Glauber dynamics of the hard-core gas on the square lattice

Every site of the square lattice (each site has 4 neighbours) has a particle (●) or none (○). A configuration's weight has a factor 0 per bond with both ends occupied and 1/4 per particle. At rate 1 each site is redrawn given the rest. Bound the generator's least nonzero decay rate Δ, for all large periodic systems whose sides are multiples of 6 cells.

All bounds and ranges are rounded outwards (lower limits down, upper ones up). The percentage width comes from the printed bounds.

Dobrushin's bound. A one-site difference between two coupled copies heals at rate 1. It spreads to a neighbour no faster than its influence, the total variation by which it changes that neighbour's law. So Δ ≥ 1 − Σ influence. Throughout, outside neighbours are treated as independent, even if shared or adjacent, which only adds cases. A site's law, as one neighbour (the partner) changes, with one row for each value of its odds:
other neighbours | odds ●:○ without the partner | P(●) if the partner is ●, ○ | influence
●●● | 0:1 | 0, 0 | 0
○○○ | 1:4 | 0, 1/5 | 1/5
Here 1 − (4·1/5) gives Δ ≥ 1/5.

Pairs. Minus the generator is a sum H of projectors hₓ = 1 − (conditional average over site x), which commute unless adjacent, so H² ≥ H + Σ{h,h′} over bonds. Also {h,h′} ≥ −c(h + h′), with c the two sites' maximal correlation given the rest. The largest distinct values:
their odds without each other | joint weights | c²
1:4, 1:4 | [[0,1], [1,4]] | 1²/(1·5·1·5) = 1/25
So the largest c equals the largest influence, and this gains nothing on Dobrushin.

Clusters. A semidefinite program shares the products in H² among the bonds and the connected sets of k sites, so that each set's Σb{h,h′} + Σah is ≥ 0 for every boundary. Then Δ ≥ 1 − Σa, summed over the sets that contain a site.
k | shapes | boundary cases | Δ ≥ (each a constant) | Δ ≥ (each a depends on the neighbours) | unknowns in the latter | seconds
2 | 1 | 2 | 0.199 | 0.199 | 1 | 0.01
3 | 1 | 7 | 0.279 | 0.279 | 5 | 0.02
4 | 3 | 23 | 0.343 | 0.343 | 14 | 0.06
5 | 4 | 72 | 0.396 | 0.396 | 36 | 0.2
Without the positive products of non-neighbours, k = 5 gives 0.243.

Upper bound. Δ ≤ ⟨H²⟩/⟨H⟩ for any test function. Take Σεₓuₓ, with u = 1, 0 on ●, ○ and ε alternating in sign. With dₓ = hₓuₓ, the ratio is 1 + 2Σ_bonds Re(ε*ε′)⟨dd′⟩/Σ_sites |ε|²⟨d²⟩. Each average lies between its extremes over all boundary conditions of a surrounding patch:
patch | ⟨d²⟩ | ⟨dd′⟩ | Δ ≤
8 sites (0.01 s) | 0.074 to 0.161 | 0.0089 to 0.0267 | 0.779
10 sites (0.02 s) | 0.074 to 0.146 | 0.0089 to 0.0267 | 0.757
14 sites (0.03 s) | 0.074 to 0.106 | 0.0089 to 0.0209 | 0.665
20 sites (0.5 s) | 0.084 to 0.106 | 0.0092 to 0.0131 | 0.653
Per cell, the last is 1 + (−4·0.0092)/(0.106). So 0.396 ≤ Δ ≤ 0.653, a width of 39% of the upper bound.